Entropy of multiple bonds with restricted valence on the square lattice

Each edge of the infinite square lattice has a bond order from 0 to 2, and the four orders at a vertex must sum to 3, 7 or 8. All such assignments have weight 1. Bound κ = lim Z^(1/N), where Z sums these weights on a rectangle of N vertices, with the outgoing edges free. The entropy per vertex is ln κ.

Bounds are rounded outwards (lower ones down, upper ones up), and the gaps between them come from the printed numbers.

Let λₙ and μₙ be the growth factors of Z per row on an open strip and on a cylinder, with rows of n vertices. Building Z column by column instead uses a matrix S that is symmetric, because the weights are mirror symmetric. Rayleigh's principle for S, with half of a strip as trial vector, gives κ^(n−m) ≥ λₙ/λₘ for even m < n, and tr Sⁿ gives κⁿ ≤ μₙ for even n (Calkin–Wilf).

Each growth factor is the top eigenvalue of a transfer matrix T, in which a row stands for the n edges that lead to the next. Rows equivalent under spatial symmetry form one class. Entry (i, j) sums the weights of all rows of class j that can follow one of class i. Rows that are forbidden, or that nothing can follow, are left out.

With no vertices a row is one free edge, so λ₀ = 3.
Strip of 1, on 0, 1, 2: T = [2 3 2; 3 2 2; 2 2 3], so λ₁ = 7.
Strip of 2, on 00, 01, 02, 11, 12, 22: T = [2 4 2 3 4 2; 2 4 3 2 4 1; 1 3 5 2 4 1; 3 4 4 2 2 2; 2 4 4 1 3 2; 2 2 2 2 4 5] maps (14, 13, 13, 14, 13, 14) to (228, 213, 212, 228, 213, 230), so 228/14 ≤ λ₂ ≤ 230/14. Numerically, λ₂ ≈ 16.350.
Cylinder of 2, joined both ways round, on 00, 01, 02, 11, 12, 22: T = [2 0 0 3 0 2; 0 3 0 0 2 0; 0 0 4 0 0 0; 3 0 0 2 0 2; 0 2 0 0 2 1; 2 0 0 2 2 3] has the characteristic factor x⁴ − 13x³ + 47x² − 35x − 16, so μ₂ ≈ 7.1670.
Strip of 3, on 000, 001, 002, 010, 011, 012, 020, 021, 022, 101, 102, 111, 112, 121, 122, 202, 212, 222: T = [2 4 2 1 4 4 0 2 2 2 2 3 4 2 4 0 1 2; 2 3 2 2 5 3 1 3 3 1 1 2 3 2 3 1 1 1; 1 2 3 2 3 2 1 3 2 1 4 2 4 1 2 2 3 1; 1 4 4 0 2 2 1 2 0 3 4 2 4 2 2 1 2 1; 2 5 3 1 3 3 1 2 2 2 3 2 3 1 3 1 1 1; 2 3 2 1 3 2 0 2 3 2 4 1 2 2 3 3 1 0; 0 2 2 1 2 0 3 6 2 2 4 2 2 3 2 2 1 0; 1 3 3 1 2 2 3 4 3 2 3 1 3 1 2 1 1 1; 1 3 2 0 2 3 1 3 5 1 2 2 3 2 6 1 0 2; 2 2 2 3 4 4 2 4 2 0 2 1 2 2 2 0 2 0; 1 1 4 2 3 4 2 3 2 1 2 1 5 1 1 1 2 1; 3 4 4 2 4 2 2 2 4 1 2 2 2 1 2 2 0 2; 2 3 4 2 3 2 1 3 3 1 5 1 1 1 2 2 1 2; 2 4 2 2 2 4 3 2 4 2 2 1 2 0 2 0 2 1; 2 3 2 1 3 3 1 2 6 1 1 1 2 1 3 1 2 3; 0 2 4 1 2 6 2 2 2 0 2 2 4 0 2 4 1 0; 1 2 6 2 2 2 1 2 0 2 4 0 2 2 4 1 0 4; 2 2 2 1 2 0 0 2 4 0 2 2 4 1 6 0 4 8], so λ₃ ≈ 38.194.
Cylinder of 3, on 000, 001, 002, 011, 012, 022, 111, 112, 122, 222: T = [0 3 0 0 6 0 1 0 3 0; 1 0 3 3 0 1 0 4 0 1; 0 3 1 0 4 0 2 1 3 0; 0 3 0 0 6 0 1 0 2 0; 1 0 2 3 1 3 0 2 0 0; 0 1 0 0 6 2 0 0 1 0; 1 0 6 3 0 0 0 3 0 2; 0 4 1 0 4 0 1 0 2 1; 1 0 3 2 0 1 0 2 2 2; 0 3 0 0 0 0 2 3 6 4] maps (12, 13, 14, 11, 10, 8, 16, 13, 14, 21) to (157, 168, 180, 143, 133, 103, 210, 171, 180, 278), so 180/14 ≤ μ₃ ≤ 133/10. Numerically, μ₃ ≈ 13.044.

Each eigenvalue lies between a Rayleigh quotient and the largest ratio (Tv)ᵢ/vᵢ of a positive vector (Collatz–Wielandt), and what follows uses those enclosures unrounded, or the exact values. The table skips some odd n, takes the best m, and gives the least gap so far in ln κ over the entropy, Δ ≈ 0.849 per vertex.
n | m | κ ≥ | κ ≤ | gap/Δ | time
1 | 0 | 2.3333 | – | – | <0.01 s
2 | 0 | 2.3345 | 2.6772 | 16% | <0.01 s
3 | 2 | 2.3360 | – | 16% | <0.01 s
4 | 2 | 2.3360 | 2.3499 | 0.70% | <0.01 s
5 | 4 | 2.3361 | – | 0.69% | <0.01 s
6 | 4 | 2.33616 | 2.33651 | 0.018% | <0.01 s
8 | 6 | 2.336170 | 2.336185 | 0.00076% | 0.06 s
10 | 8 | 2.33617132 | 2.33617210 | 3.9×10⁻⁵% | 0.6 s
12 | 10 | 2.336171398 | 2.336171452 | 2.7×10⁻⁶% | 9 s

Altogether 0.848513434 ≤ ln κ ≤ 0.848513458. With activities exp(∓0.0005/2) for state 2, μ₁₂ gives κ ≤ 2.335776354 and κ ≤ 2.336566802. By convexity, with κ ≥ 2.336171398, its share ρ of the edges obeys 0.33822 ≤ ρ ≤ 0.33848.